Weighted clusters for the spin-1/2 ring-exchange model on the octahedral lattice, K = 0.05

Spins 1/2 sit on the infinite octahedral lattice (corner-sharing octahedra, as the anions of a cubic perovskite). Its 3D cell has three sites (A1 to A3), and A2(−1,0,0) is A2 shifted by (−1,0,0) cells. Each cell's twelve bonds are equivalent, with J = 1: A1–A2, A1–A2(−1,0,0), A1–A2(0,0,1), A1–A2(−1,0,1), A1–A3, A1–A3(−1,0,0), A1–A3(0,1,0), A1–A3(−1,1,0), A2–A3, A2–A3(0,1,0), A2–A3(0,0,−1), A2–A3(0,1,−1).
H = Σ J Sᵢ·Sⱼ + K Σ R counts each bond once, with K = 0.05 and ħ = 1. Each cell has a term R on the rings A1–A2(−1,0,1)–A1(0,0,1)–A2(0,0,1), A1–A3(−1,1,0)–A1(0,1,0)–A3(0,1,0) and A2–A3(0,1,−1)–A2(0,1,0)–A3(0,1,0). It is the cyclic permutation of the four spins plus its inverse. Bound the ground-state energy per site, e.

Bounds are rounded outwards (lower ones down, upper ones up), and a tiny safety margin can shift even round values. Unless stated otherwise, gaps and percentages come from the printed numbers.

Let c be the mean of ⟨S·S⟩ over the bonds and r that of ⟨R⟩ over the rings. Then e = 4c + 0.05 r. One bond has S·S = −3/4, 1/4 at total spin 0, 1, with levels −0.75, 0.25. R lies between −2 and 2. Term by term, e ≥ −4 × 0.75 − 0.1 = −3.1000.

Any state bounds e from above. These repeat a unit along the given cell vectors, perhaps with commuting or disjoint gates on top, so that interval arithmetic can evaluate them on the infinite lattice.
optimized unit | repeated by | e ≤
twelve unentangled spins | (1,0,0) (0,2,0) (0,0,2) | −0.4983
one 12-site cluster | (1,1,0) (1,0,−2) (1,−1,0) | −0.5870
one 12-site cluster joined by three 4-site gates | (1,1,0) (1,0,−2) (1,−1,0) | −0.6296

For Anderson's cluster bound, spread one cell's total couplings, 12 for c and 0.15 for r, over the matching terms in a cluster, to make an operator W. Averaged over its symmetry copies, ⟨W⟩ = 3e in the ground state, so e ≥ λ/3 for its lowest eigenvalue λ. The weights can be tuned, and other terms added with weights that cancel over equivalent places, since neither changes that average. These are six of 39 clusters tried with tuned weights, each the best trade-off of bound and simplicity in its size range, except V, picked as a weaker contrast:
I, a triangle with two of its 15 neighbours: A1, A2, A3, A1(0,−1,0), A3(−1,0,0)
II, a bond with six of its twelve neighbours: A1, A2, A3, A3(0,1,0), A1(1,0,0), A2(0,0,1), A1(0,0,−1), A2(−1,0,0)
III, a square with six of its 16 neighbours and one further site: A1, A2, A1(0,0,−1), A2(−1,0,0), A1(−1,0,0), A1(−1,0,−1), A2(−2,0,0), A3(−1,0,0), A3(−1,1,0), A3(−1,0,−1), A3(−1,1,−1)
IV, A1 with its eight neighbours and four further sites: A1, A2, A3, A2(−1,0,0), A2(0,0,1), A3(−1,0,0), A3(0,1,0), A2(−1,0,1), A3(−1,1,0), A1(0,1,0), A1(0,−1,0), A1(0,0,1), A1(0,0,−1)
V, a square with eight of its 18 neighbours and one further site: A1, A2, A1(1,0,0), A2(0,0,1), A1(0,0,−1), A1(1,0,−1), A2(0,0,−1), A3, A3(0,1,0), A3(0,0,−1), A3(0,1,−1), A2(1,0,0), A2(−1,0,0)
VI, a bond with its twelve neighbours and two further sites: A1, A2, A3, A3(0,1,0), A1(1,0,0), A2(0,0,1), A1(0,0,−1), A2(−1,0,0), A1(1,0,−1), A2(−1,0,1), A1(−1,0,0), A2(0,0,−1), A3(−1,0,0), A3(0,0,−1), A3(−1,1,0), A3(0,1,−1)

The table has certified lower bounds on e, with the number of free weights in brackets. The gap is from a row's best bound to the best trial state's energy, relative to 0.6421, that state's depth below the infinite-temperature energy 0.0125.
cluster | sites | bonds | equal weights | tuned weights | added pair terms | added four-site terms | gap | seconds
I | 5 | 6 | −1.3005 | −1.1001 (3) | none free | −1.1001 (4) | 73% | <0.1
II | 8 | 15 | −1.0680 | −0.9540 (6) | −0.9516 (7) | −0.9372 (21) | 48% | 0.2
III | 11 | 20 | −1.1321 | −0.8184 (3) | −0.8098 (8) | −0.7967 (47) | 26% | 2
IV | 13 | 24 | −1.1445 | −0.8075 (2) | −0.8028 (4) | −0.7913 (14) | 25% | 1
V | 13 | 28 | −0.9538 | −0.8159 (5) | −0.8080 (14) | −0.7682 (152) | 22% | 43
VI | 16 | 37 | −0.9059 | −0.8019 (13) | −0.7826 (34) | not run | 24% | 38
On V, tuned weights close 43% of the gap from −0.9538, added pair terms 2.4% and added four-site terms 12%.

Number the sites of IV from 1 to 13. Each row's terms share its weight evenly.
for | terms | equal weight | mean in a ground state of that W | tuned weight
c | 1–2, 1–3, 1–4, 1–5, 1–6, 1–7, 1–8, 1–9 | 4 | −0.087 | 9.42
c | 2–3, 2–7, 3–5, 4–6, 4–9, 5–7, 6–8, 8–9 | 4 | −0.316 | 2.48
c | 2–13, 3–11, 4–13, 5–12, 6–11, 7–10, 8–12, 9–10 | 4 | −0.427 | 0.1
r | 1–8–12–5, 1–9–10–7, 11–6–1–3, 13–4–1–2 | 0.15 | −0.743 | 0.15
Equal weights let c be −0.427 on 2–13 but −0.087 on the equivalent 1–2. Tuning gives these two terms the weights 0.013 and 1.2, and both means become −0.198 in a mixture of the tuned W's lowest states. For total Sᶻ = 3/2, 5/2, 7/2, 9/2, 11/2, W's lowest levels are −2.4228, −2.4228, −2.4228, −2.4125, −2.3412, and no other sector goes below the least of them. With these rounded weights, interval Cholesky factorization proves W ≥ −2.4229, so e ≥ −0.8077. The table's −0.8075 comes from a separate certificate, with the weights tuned to seven decimals.

That optimum still tells apart operators that the lattice makes equivalent. Added terms equalize the sets (a) and (b) in turn.
set | added terms | mean just before its turn | weight
(a) | S·S on 2–6, 2–9, 3–4, 3–8, 4–7, 5–6, 5–9, 7–8 | 0.014 | 0.55
(a) | S·S on 2–10, 2–11, 3–12, 3–13, 4–10, 4–11, 5–10, 5–11, 6–12, 6–13, 7–12, 7–13, 8–10, 8–11, 9–12, 9–13 | −0.085 | −0.55
(b) | S·S on 1–10, 1–11, 1–12, 1–13 | 0.117 | −0.58
(b) | S·S on 2–4, 3–6, 5–8, 7–9 | 0.145 | 0.58
The four earlier weights are now 9.76, 2.28, −0.04, 0.15. With this rounding, W ≥ −2.4084, so e ≥ −0.8028, a gain of 0.0049. With unrounded weights, the two steps bring 42% and 58% of the gain.

The best lower bound is the table's entry for V with added four-site terms, whose certificate isn't printed. So −0.7682 ≤ e ≤ −0.6296, which is 0.1313 to 0.2699 below the unentangled state's −0.4983. Diagonalizing 18 sites with periods (1,1,−1) (1,0,2) (1,−1,−1) gives an uncertified −0.7317.
uncertified mean | optimum of cluster V | best trial state | difference × coefficient in e
c | −0.1855 | −0.1562 | 0.1172
r | −0.5234 | −0.0989 | 0.0212
The last column adds up to 0.1384, which differs from cluster V's gap of 0.1386 owing to rounding.

Retuning cluster IV, without added terms, at other values of K gives these bounds, beside its uncertified means:
K | e ≥ | c | r
−0.55 | −1.2596 | −0.17 | 1.06
−0.35 | −1.0521 | −0.17 | 1.01
−0.15 | −0.8703 | −0.19 | 0.74
0.25 | −0.9603 | −0.18 | −0.92
0.45 | −1.1487 | −0.18 | −0.96
0.85 | −1.5402 | −0.17 | −1.01
Used as a trial state at another K, the original ground state has energy e + (r)(K − 0.05), which can't be below that row's bound. Since e ≤ −0.6296, K = 0.85 gives r ≥ (−1.5402 + 0.6296)/0.8 ≥ −1.139 and K = −0.55 gives r ≤ (−1.2596 + 0.6296)/(−0.6) ≤ 1.050.